Positive operators on three qubits: is AB + BA ≥ 0?

X, Y, Z are Pauli matrices, and a string is a product of them. Show that A and B are nonnegative, and decide whether AB + BA ≥ 0, as it would be for numbers.
  (a) A = 3 − Z₁X₃ + Z₃ + Z₁Z₃; B = 6 + X₃ − 4X₂X₃
  (b) A = 7 − 3Z₁X₃ + 4Z₃ − Z₁Z₃; B = 3 − X₃ + 2X₂X₃
  (c) A = 6 + 2Z₁X₃ + 2Z₃ + 3Z₁Z₃; B = 2 + X₃ − X₂X₃
  (d) A = 5 − 2Z₁X₃ − Z₃ + 3Z₁Z₃; B = 5 + 4X₃ − X₂X₃

Bounds are rounded outwards (lower ones down, upper ones up).

(a) A sum Σ aP of mutually anticommuting strings squares to Σ a², so it is at least −√(Σ a²). Splitting the terms into such groups,
  −Z₁X₃ + Z₃ ≥ −√(1 + 1) = −√2
  Z₁Z₃ ≥ −1
and A ≥ 2 − √2 ≥ 0.58. Likewise
  X₃ − 4X₂X₃ ≥ −5 (term by term)
and B ≥ 1. If A and B commuted, that would settle it. But AB − BA = 2iY₃ − 8iX₂Y₃ + 2iZ₁Y₃ − 8iZ₁X₂Y₃.

Anticommuting pairs drop out of the symmetric product: AB + BA = 36 − 2Z₁ + 8Z₁X₂ − 12Z₁X₃ + 12Z₃ + 12Z₁Z₃ + 6X₃ − 24X₂X₃. The question is whether M = AB + BA = 36 + 2H is nonnegative, where H = −Z₁ + 4Z₁X₂ − 6Z₁X₃ + 6Z₃ + 6Z₁Z₃ + 3X₃ − 12X₂X₃.

Take these blocks side by side (unnormalized, with Z = 1 on ↑):
  |↑↑⟩ − 3|↑↓⟩ on sites 1 and 3, with ⟨Z₁⟩ = 1, ⟨X₃⟩ = ⟨Z₁X₃⟩ = −3/5, ⟨Z₃⟩ = ⟨Z₁Z₃⟩ = −4/5
  |↑⟩ − |↓⟩ on site 2, with ⟨X₂⟩ = −1
A term's mean is the product of its parts' means in the blocks. This gives ⟨H⟩ = −1 + 4·(−1) − 6·(−3/5) + 6·(−4/5) + 6·(−4/5) + 3·(−3/5) − 12·(−1)·(−3/5) = −20. Then ⟨M⟩ = 36 + 2·(−20) = −4, so the inequality is false. M's least eigenvalue (uncertified) is about −4.000.

(b) Grouping the terms,
  −3Z₁X₃ + 4Z₃ ≥ −√(9 + 16) = −5
  −Z₁Z₃ ≥ −1
and A ≥ 1. Likewise
  −X₃ + 2X₂X₃ ≥ −3 (term by term)
and B ≥ 0. But AB − BA = −8iY₃ + 16iX₂Y₃ + 2iZ₁Y₃ − 4iZ₁X₂Y₃.

Now AB + BA = 42 + 6Z₁ − 12Z₁X₂ − 18Z₁X₃ + 24Z₃ − 6Z₁Z₃ − 14X₃ + 28X₂X₃. The question is whether M = AB + BA = 42 + 2H is nonnegative, where H = 3Z₁ − 6Z₁X₂ − 9Z₁X₃ + 12Z₃ − 3Z₁Z₃ − 7X₃ + 14X₂X₃.

Take these blocks side by side:
  |↓↑⟩ + 3|↓↓⟩ on sites 1 and 3, with ⟨Z₁⟩ = −1, ⟨X₃⟩ = 3/5, ⟨Z₃⟩ = −4/5, ⟨Z₁X₃⟩ = −3/5, ⟨Z₁Z₃⟩ = 4/5
  |↑⟩ − |↓⟩ on site 2, with ⟨X₂⟩ = −1
This gives ⟨H⟩ = 3·(−1) − 6·(−1)·(−1) − 9·(−3/5) + 12·(−4/5) − 3·(4/5) − 7·(3/5) + 14·(−1)·(3/5) = −141/5 = −28.2. Then ⟨M⟩ = 42 + 2·(−28.2) = −14.4, so the inequality is false. M's least eigenvalue is about −14.419.

(c) Grouping the terms,
  2Z₁X₃ + 3Z₁Z₃ ≥ −√(4 + 9) = −√13
  2Z₃ ≥ −2
and A ≥ 4 − √13 ≥ 0.39. Likewise
  X₃ − X₂X₃ ≥ −2 (term by term)
and B ≥ 0. But AB − BA = 4iY₃ − 4iX₂Y₃ + 6iZ₁Y₃ − 6iZ₁X₂Y₃.

Now AB + BA = 24 + 4Z₁ − 4Z₁X₂ + 8Z₁X₃ + 8Z₃ + 12Z₁Z₃ + 12X₃ − 12X₂X₃. The question is whether M = AB + BA = 24 + 4H is nonnegative, where H = Z₁ − Z₁X₂ + 2Z₁X₃ + 2Z₃ + 3Z₁Z₃ + 3X₃ − 3X₂X₃.

Take these blocks side by side:
  4|↑↑⟩ − 7|↑↓⟩ on sites 1 and 3, with ⟨Z₁⟩ = 1, ⟨X₃⟩ = ⟨Z₁X₃⟩ = −56/65, ⟨Z₃⟩ = ⟨Z₁Z₃⟩ = −33/65
  |↑⟩ − |↓⟩ on site 2, with ⟨X₂⟩ = −1
This gives ⟨H⟩ = 1 + 1 + 2·(−56/65) + 2·(−33/65) + 3·(−33/65) + 3·(−56/65) − 3·(−1)·(−56/65) = −483/65 ≤ −7.4307. Then ⟨M⟩ = 24 + 4·(−483/65) = −372/65 ≤ −5.7230, so the inequality is false. M's least eigenvalue is about −5.736.

(d) Grouping the terms,
  −2Z₁X₃ + 3Z₁Z₃ ≥ −√(4 + 9) = −√13
  −Z₃ ≥ −1
and A ≥ 4 − √13 ≥ 0.39. Likewise
  4X₃ − X₂X₃ ≥ −5 (term by term)
and B ≥ 0. But AB − BA = −8iY₃ + 2iX₂Y₃ + 24iZ₁Y₃ − 6iZ₁X₂Y₃.

Now AB + BA = 50 − 16Z₁ + 4Z₁X₂ − 20Z₁X₃ − 10Z₃ + 30Z₁Z₃ + 40X₃ − 10X₂X₃. The question is whether M = AB + BA = 50 + 2H is nonnegative, where H = −8Z₁ + 2Z₁X₂ − 10Z₁X₃ − 5Z₃ + 15Z₁Z₃ + 20X₃ − 5X₂X₃.

Take these blocks side by side:
  5|↓↑⟩ − 3|↓↓⟩ on sites 1 and 3, with ⟨Z₁⟩ = −1, ⟨X₃⟩ = −15/17, ⟨Z₃⟩ = 8/17, ⟨Z₁X₃⟩ = 15/17, ⟨Z₁Z₃⟩ = −8/17
  |↑⟩ − |↓⟩ on site 2, with ⟨X₂⟩ = −1
This gives ⟨H⟩ = −8·(−1) + 2·(−1)·(−1) − 10·(15/17) − 5·(8/17) + 15·(−8/17) + 20·(−15/17) − 5·(−1)·(−15/17) = −515/17 ≤ −30.2941. Then ⟨M⟩ = 50 + 2·(−515/17) = −180/17 ≤ −10.5882, so the inequality is false. M's least eigenvalue is about −10.623.